Checking a proposed bound for a compass model in a field on the complete bipartite graph of 2 + 3 sites

Each site has a spin ½ with Pauli matrices X, Y, Z, and a string is a product of these. A bound on the lowest eigenvalue E₀ is claimed by adding the numbered lines. Is the proof sound, and is the claim true?
  (a) H = −2Y₁Y₃ − 2X₁X₄ − 2Z₁Z₅ − 2Z₂Z₃ − 2Y₂Y₄ − 2X₂X₅ − 2Z₁ − 2Z₂ − Z₃ − Z₄ − Z₅
    (1) −2Z₁ ≥ −2
    (2) −2Z₂ ≥ −2
    (3) −Z₃ ≥ −1
    (4) −2Z₂Z₃ − 2Y₂Y₄ − 2X₂X₅ ≥ −2, as when one string is ±1 the rest have mean 0
    (5) −2Y₁Y₃ − 2X₁X₄ − 2Z₁Z₅ ≥ −2, as when one string is ±1 the rest have mean 0
    (6) −Z₄ ≥ −1
    (7) −Z₅ ≥ −1
    Claim: E₀ ≥ −11
  (b) H = −X₁X₃ − Y₁Y₄ − Z₁Z₅ − Z₂Z₃ − X₂X₄ − Y₂Y₅ − 2X₁ − 2X₂ − X₃ − X₄ − X₅
    (1) −2X₁ − X₁X₃ − Y₁Y₄ − Z₁Z₅ ≥ −√7, as these anticommute
    (2) −2X₂ − Z₂Z₃ − Y₂Y₅ ≥ −√6, as these anticommute
    (3) −X₃ ≥ −1
    (4) −X₄ ≥ −1
    (5) −X₂X₄ ≥ −1
    (6) −X₅ ≥ −1
    Claim: E₀ ≥ −4 − √6 − √7
  (c) H = −Y₁Y₃ − 4Z₁Z₄ − 4X₁X₅ − 4Z₂Z₃ − 4X₂X₄ − Y₂Y₅ − Z₁ − Z₂ − Z₃ − Z₄ − Z₅
    (1) −4Z₁Z₄ − Z₁ − Z₄ ≥ −4, as the strings commute, and their product keeps the three terms from all being negative
    (2) −Z₂ ≥ −1
    (3) −Z₃ − Y₁Y₃ ≥ −√2, as these anticommute
    (4) −4Z₂Z₃ − 4X₂X₄ − Y₂Y₅ ≥ −√33, as these anticommute
    (5) −4X₁X₅ − Z₅ ≥ −√17, as these anticommute
    Claim: E₀ ≥ −5 − √2 − √17 − √33

Proved bounds are rounded outwards (lower ones down, upper ones up). Percentages come from the rounded numbers as printed.

(a) Line by line:
(1) (−2Z₁)² = 4, so the minimum is −2.
(2) (−2Z₂)² = 4, so the minimum is −2.
(3) (−Z₃)² = 1, so the minimum is −1.
(4) (−2Z₂Z₃ − 2Y₂Y₄ − 2X₂X₅)² = 12, so the minimum is −2√3, not −2. It is reached where no one string is ±1.
(5) (−2Y₁Y₃ − 2X₁X₄ − 2Z₁Z₅)² = 12, so the minimum is −2√3, not −2. It is reached where no one string is ±1.
(6) (−Z₄)² = 1, so the minimum is −1.
(7) (−Z₅)² = 1, so the minimum is −1.
The left sides add up to H. With lines (4) and (5) corrected, the argument proves only E₀ ≥ −2 − 2 − 1 − 2√3 − 2√3 − 1 − 1 = −7 − 4√3 ≥ −13.9283, against the claimed −11.

For an upper bound, start from the state with Z₁ = Z₂ = Z₃ = Z₄ = Z₅ = 1. With c = cos θ and s = sin θ, U = exp(iθG/2) has U†PU = cP + i·sPG if P anticommutes with G. Apply U in turn for
  G = X₂Y₄, c₁ = 12/13, s₁ = 5/13
  G = Y₁X₄, c₂ = 12/13, s₂ = −5/13
  G = X₂Y₅, c₃ = 24/25, s₃ = −7/25
  G = Y₁X₃, c₄ = 24/25, s₄ = 7/25
Only products of the fixed strings have nonzero means in the starting state, so ⟨Y₁Y₃⟩ = s₄ = 7/25, ⟨X₁X₄⟩ = −s₂c₄ = 24/65, ⟨Z₁Z₅⟩ = c₂c₃c₄ = 6912/8125, ⟨Z₂Z₃⟩ = c₁c₃c₄ = 6912/8125, ⟨Y₂Y₄⟩ = s₁c₂c₃ = 288/845, ⟨X₂X₅⟩ = −s₃ = 7/25, ⟨Z₁⟩ = c₂c₄ = 288/325, ⟨Z₂⟩ = c₁c₃ = 288/325, ⟨Z₃⟩ = c₄ = 24/25, ⟨Z₄⟩ = c₁c₂ = 144/169, ⟨Z₅⟩ = c₃ = 24/25. This gives ⟨H⟩ = −2·(7/25) − 2·(24/65) − 2·(6912/8125) − 2·(6912/8125) − 2·(288/845) − 2·(7/25) − 2·(288/325) − 2·(288/325) − 24/25 − 144/169 − 24/25 ≤ −12.2596. That is below the claimed bound, so the claim is false.

Hence −13.9283 ≤ E₀ ≤ −12.2596, a gap of 14% of the trial energy's depth below the spectrum's mean (at 0). Numerically (uncertified) E₀ ≈ −12.3033, so the lower bound has 97% of the slack.

(b) Line by line:
(1) X₁ and X₁X₃ commute, and leave the cross term 2(−2X₁)(−X₁X₃) = 4X₃. The square is 7 + 4X₃, so the minimum is −√11, not −√7.
(2) (−2X₂ − Z₂Z₃ − Y₂Y₅)² = 6, so the minimum is −√6.
(3) (−X₃)² = 1, so the minimum is −1.
(4) (−X₄)² = 1, so the minimum is −1.
(5) (−X₂X₄)² = 1, so the minimum is −1.
(6) (−X₅)² = 1, so the minimum is −1.
The left sides add up to H. With line (1) corrected, the argument proves only E₀ ≥ −√11 − √6 − 1 − 1 − 1 − 1 = −4 − √6 − √11 ≥ −9.7662, against the claimed −4 − √6 − √7 ≈ −9.0952.

For an upper bound, start from the state with X₁ = X₂ = X₃ = X₄ = X₅ = 1. Apply U in turn for
  G = Y₂Z₅, c₁ = 24/25, s₁ = −7/25
  G = Y₁Z₅, c₂ = 40/41, s₂ = 9/41
  G = Z₂Y₃, c₃ = 40/41, s₃ = 9/41
  G = Z₁Y₄, c₄ = 40/41, s₄ = −9/41
Then ⟨X₁X₃⟩ = c₂c₃c₄ = 64000/68921, ⟨Y₁Y₄⟩ = −c₂s₄ = 360/1681, ⟨Z₁Z₅⟩ = s₂ = 9/41, ⟨Z₂Z₃⟩ = s₃ = 9/41, ⟨X₂X₄⟩ = c₁c₃c₄ = 1536/1681, ⟨Y₂Y₅⟩ = −s₁c₂c₃ = 448/1681, ⟨X₁⟩ = c₂c₄ = 1600/1681, ⟨X₂⟩ = c₁c₃ = 192/205, ⟨X₃⟩ = c₃ = 40/41, ⟨X₄⟩ = c₄ = 40/41, ⟨X₅⟩ = c₁c₂ = 192/205. This gives ⟨H⟩ = −64000/68921 − 360/1681 − 9/41 − 9/41 − 1536/1681 − 448/1681 − 2·(1600/1681) − 2·(192/205) − 40/41 − 40/41 − 192/205 ≤ −9.4266. That is below the claimed bound, so the claim is false.

Hence −9.7662 ≤ E₀ ≤ −9.4266, a gap of 3.6% of the trial energy's depth below the spectrum's mean (at 0). Numerically E₀ ≈ −9.4384, so the lower bound has 97% of the slack.

(c) Line by line:
(1) (−Z₁Z₄)(−Z₁) = Z₄, so when the first two terms are negative the third is negative too. The least value is −6, not −4.
(2) (−Z₂)² = 1, so the minimum is −1.
(3) (−Z₃ − Y₁Y₃)² = 2, so the minimum is −√2.
(4) (−4Z₂Z₃ − 4X₂X₄ − Y₂Y₅)² = 33, so the minimum is −√33.
(5) (−4X₁X₅ − Z₅)² = 17, so the minimum is −√17.
The left sides add up to H. With line (1) corrected, the argument proves only E₀ ≥ −6 − 1 − √2 − √33 − √17 = −7 − √2 − √17 − √33 ≥ −18.2819, against the claimed −5 − √2 − √17 − √33 ≈ −16.2819.

For an upper bound, take these blocks side by side (unnormalized, with Z = 1 on ↑):
  3|↑↑⟩ + |↓↓⟩ on sites 1 and 5, with ⟨Y₁⟩ = ⟨Y₅⟩ = 0, ⟨Z₁⟩ = ⟨Z₅⟩ = 4/5, ⟨X₁X₅⟩ = 3/5
  5|↑↑↑⟩ + |↓↑↓⟩ on sites 2, 3 and 4, with ⟨Y₂⟩ = ⟨Y₃⟩ = 0, ⟨Z₂⟩ = ⟨Z₄⟩ = ⟨Z₂Z₃⟩ = 12/13, ⟨Z₃⟩ = 1, ⟨X₂X₄⟩ = 5/13
A term's mean is the product of its parts' means in the blocks. This gives ⟨H⟩ = −4·(4/5)·(12/13) − 4·(3/5) − 4·(12/13) − 4·(5/13) − 4/5 − 12/13 − 1 − 12/13 − 4/5 = −977/65 ≤ −15.0307. That does not contradict the claim.

On any set of mutually anticommuting strings P, Σ⟨P⟩² ≤ 1, because the operator Σ⟨P⟩P has the mean Σ⟨P⟩² and squares to that same number. These inequalities can be added with weights. The weighted sets
  1 × {Y₁Y₃, Z₃}
  1 × {X₂X₄, Z₄}
  4 × {Y₁Y₃, Z₁Z₄, X₁X₅}
  1 × {Y₁Y₃, X₁X₅, Z₁}
  4 × {Z₂Z₃, X₂X₄, Y₂Y₅}
  1 × {X₂X₄, Y₂Y₅, Z₂}
  1 × {X₁X₅, Y₂Y₅, Z₅}
add up to 6⟨Y₁Y₃⟩² + 4⟨Z₁Z₄⟩² + 6⟨X₁X₅⟩² + 4⟨Z₂Z₃⟩² + 6⟨X₂X₄⟩² + 6⟨Y₂Y₅⟩² + ⟨Z₁⟩² + ⟨Z₂⟩² + ⟨Z₃⟩² + ⟨Z₄⟩² + ⟨Z₅⟩² ≤ 13. By Cauchy–Schwarz, with each squared coupling divided by its coefficient in that sum,
  ⟨H⟩² ≤ 13·(1/6 + 16/4 + 16/6 + 16/4 + 16/6 + 1/6 + 1 + 1 + 1 + 1 + 1) = 728/3,
so E₀ ≥ −15.5778. The claim is true, though its proof was not sound.

Hence −15.5778 ≤ E₀ ≤ −15.0307, a gap of 3.6% of the trial energy's depth below the spectrum's mean (at 0). Numerically E₀ ≈ −15.1947, so the lower bound has 70% of the slack.